Temple's bound for H₉⁸⁺ as a piece of the square lattice

Nuclei 1–9, each of charge 1, are fixed in the xy plane at (0,0), (0,1), (1,1), (1,2), (2,1), (3,1), (3,2), (4,0) and (4,1), in units of 1.5. An electron in ℝ³, at distances r₁, …, r₉ from them, has H = −½Δ − 1/r₁ − … − 1/r₉ in atomic units. We enclose its ground energy E from a trial function's mean ⟨H⟩ and variance σ².

Bounds are rounded outwards (lower ones down, upper ones up), and gaps come from the printed numbers. Each basis's ⟨H⟩ and Eckart's numerator are rounded up, and ρ and Eckart's denominator down.

The point group C₂v makes the sites within {1,8}, {2,9}, {3,6} and {4,7} equivalent. The distances, which the sums use unrounded, are
site | to 1,8 | to 2,9 | to 3,6 | to 4,7 | to 5 | others' charge/distance, summed | ⟨H⟩ in its 1s orbital
1 | 6 | 1.5, 6.18 | 2.12, 4.74 | 3.35, 5.41 | 3.35 | 2.46 | −2.85
2 | 1.5, 6.18 | 6 | 1.5, 4.5 | 2.12, 4.74 | 3 | 2.90 | −3.21
3 | 2.12, 4.74 | 1.5, 4.5 | 3 | 1.5, 3.35 | 1.5 | 3.54 | −3.76
4 | 3.35, 5.41 | 2.12, 4.74 | 1.5, 3.35 | 3 | 2.12 | 2.93 | −3.30
5 | 3.35 (×2) | 3 (×2) | 1.5 (×2) | 2.12 (×2) | – | 3.54 | −3.82

The ground state has no node, so the group leaves it unchanged, and all trial functions below are invariant too. If ρ is at most the next level of that symmetry, then ⟨(H−E)(H−ρ)⟩ ≥ 0, so E ≥ ⟨H⟩ − σ²/(ρ − ⟨H⟩) once ⟨H⟩ < ρ. Birman–Schwinger with N Sturmian shells on each of the 9 sites and a bounded tail certifies these floors under the first three such levels:
N | lowest | second | third | time
2 | −6.91 | −6.80 | −6.73 | 50 ms
4 | −4.57 | −4.10 | −3.79 | 70 ms
6 | −4.24 | −3.59 | −3.29 | 0.1 s
8 | −4.18 | −3.45 | −3.19 | 0.5 s
11 | −4.158 | −3.403 | −3.161 | 3.6 s
So take ρ = −3.41.

As a first trial function u, add up
e^(−1.5rᵢ²) for i = 1,8;
2e^(−1.5rᵢ²) for i = 2,9;
e^(−0.2rᵢ²) + 8e^(−1.5rᵢ²) for i = 3,6;
3e^(−1.5rᵢ²) for i = 4,7;
2e^(−0.2r₅²) + 10e^(−1.5r₅²).
With T = −½Δ and V = T − H, normalized u has ⟨T⟩ = 0.739, ⟨V⟩ = 4.803, ‖Tu‖² = 1.840, 2⟨Tu,Vu⟩ = 9.386 and ⟨V²⟩ = 24.915. So ⟨H⟩ is in [−4.065, −4.064] and σ² = ‖Hu‖² − ⟨H⟩² ≈ 1.840 − 9.386 + 24.915 − 16.516, from unrounded integrals, is at most 0.853, which gives E ≥ −4.065 − 0.853/0.654 ≥ −5.37.

Now give each site Gaussians with exponents 0.04×2.5ʲ, j = 0–31 for s, 1–10 for p, 1–6 for d and 2–4 for f, and keep their combinations of that symmetry; the interval integrals take 101 s. Temple uses the Ritz vector, and Lehmann's bound is Temple's maximized over the basis, which grows in j or in angular momentum, whichever gives the smaller σ². The split is the percentage of σ² within 0.1 of a site, from 0.1 to 1, and beyond 1 (uncertified).
basis | size | ⟨H⟩ | σ² ≤ | split | Temple | Lehmann | its gap/(−E)
s, j≤3 | 20 | −4.080 | 0.731 | 39/52/9 | −5.18 | −5.09 | 24%
s, j≤6 | 35 | −4.136 | 0.376 | 79/18/3 | −4.66 | −4.61 | 11%
s, j≤10 | 55 | −4.137 | 0.104 | 60/30/10 | −4.29 | −4.28 | 3.4%
s, j≤15 | 80 | −4.1376 | 0.0481 | 15/63/22 | −4.204 | −4.196 | 1.4%
sp, j≤15 | 170 | −4.1497 | 0.0143 | 51/39/10 | −4.170 | −4.166 | 0.39%
spd, j≤15 | 254 | −4.15036 | 0.00674 | 97/2/1 | −4.1595 | −4.1593 | 0.22%
spd, j≤20 | 279 | −4.15036 | 0.000860 | 78/15/7 | −4.1516 | −4.1515 | 0.027%
spd, j≤25 | 304 | −4.150365 | 0.000275 | 31/46/23 | −4.15074 | −4.15066 | 0.0071%
spdf, j≤25 | 358 | −4.150375 | 0.000125 | 61/26/13 | −4.15055 | −4.15052 | 0.0035%
spdf, j≤31 | 388 | −4.1503753 | 6.14×10⁻⁵ | 20/54/26 | −4.150459 | −4.150435 | 0.0014%
In the last row Temple's bound is 6.14×10⁻⁵/0.740 ≈ 8.3×10⁻⁵ under ⟨H⟩, and beats the Sturmian floor −4.158.

Raising the top exponent from 37253 to 3.6×10⁶ divides σ² by 7.8 and lifts Temple's bound by 0.0079, while the unrounded ⟨H⟩ moves by 7×10⁻⁹. A missing cusp costs variance in proportion to (charge × ψ)² at the site. The best ψ has |ψ| = 0.042 at {1,8}, |ψ| = 0.12 at {2,9}, |ψ| = 0.41 at {3,6}, |ψ| = 0.19 at {4,7} and |ψ| = 0.52 at {5}, which, counting every site, predicts shares of <1%, 4%, 47%, 10% and 38%; within 0.1 of the sites, the row spd, j≤15 has <1%, 4%, 48%, 10% and 38% (rounded to total 100%).

Leaving out some of the 388 functions moves the two unrounded bounds as follows:
left out | ⟨H⟩ rises by | Lehmann falls by
j>10 | 6.1×10⁻⁶ | 0.082
exponents up to 0.1 | 9.9×10⁻⁷ | 5.2×10⁻⁶
p | 0.00037 | 0.0065
d | 0.00039 | 0.0047
f | 9.8×10⁻⁶ | 0.00014
those on {1,8} | 0.00023 | 0.00076
those on {2,9} | 0.0014 | 0.0021
those on {3,6} | 0.022 | 0.13
those on {4,7} | 0.0042 | 0.033
those on {5} | 0.014 | 0.022

The second level's floor from N = 2, −6.80, is under E itself and can't serve as ρ. With ρ = −4.1 from N = 4, Temple's last gap would be 0.0012 in place of 8.3×10⁻⁵. Ignoring symmetry, ρ couldn't exceed the first excited level, about −3.861 (uncertified), which would widen the gap at least 2.5-fold. Lehmann's method with two levels under ρ = −3.17 gives E ≥ −4.150421. Its floor for the second level of this symmetry, with the second Ritz value, puts that level in [−3.38887, −3.38867], which is [0.76150, 0.76176] above E. By Eckart's inequality, at most (⟨H⟩ − E)/(ρ − E) ≤ 4.6×10⁻⁵/0.740 ≤ 6.3×10⁻⁵ of the last Ritz vector's squared norm lies outside the true state. Altogether −4.150421 ≤ E ≤ −4.1503753.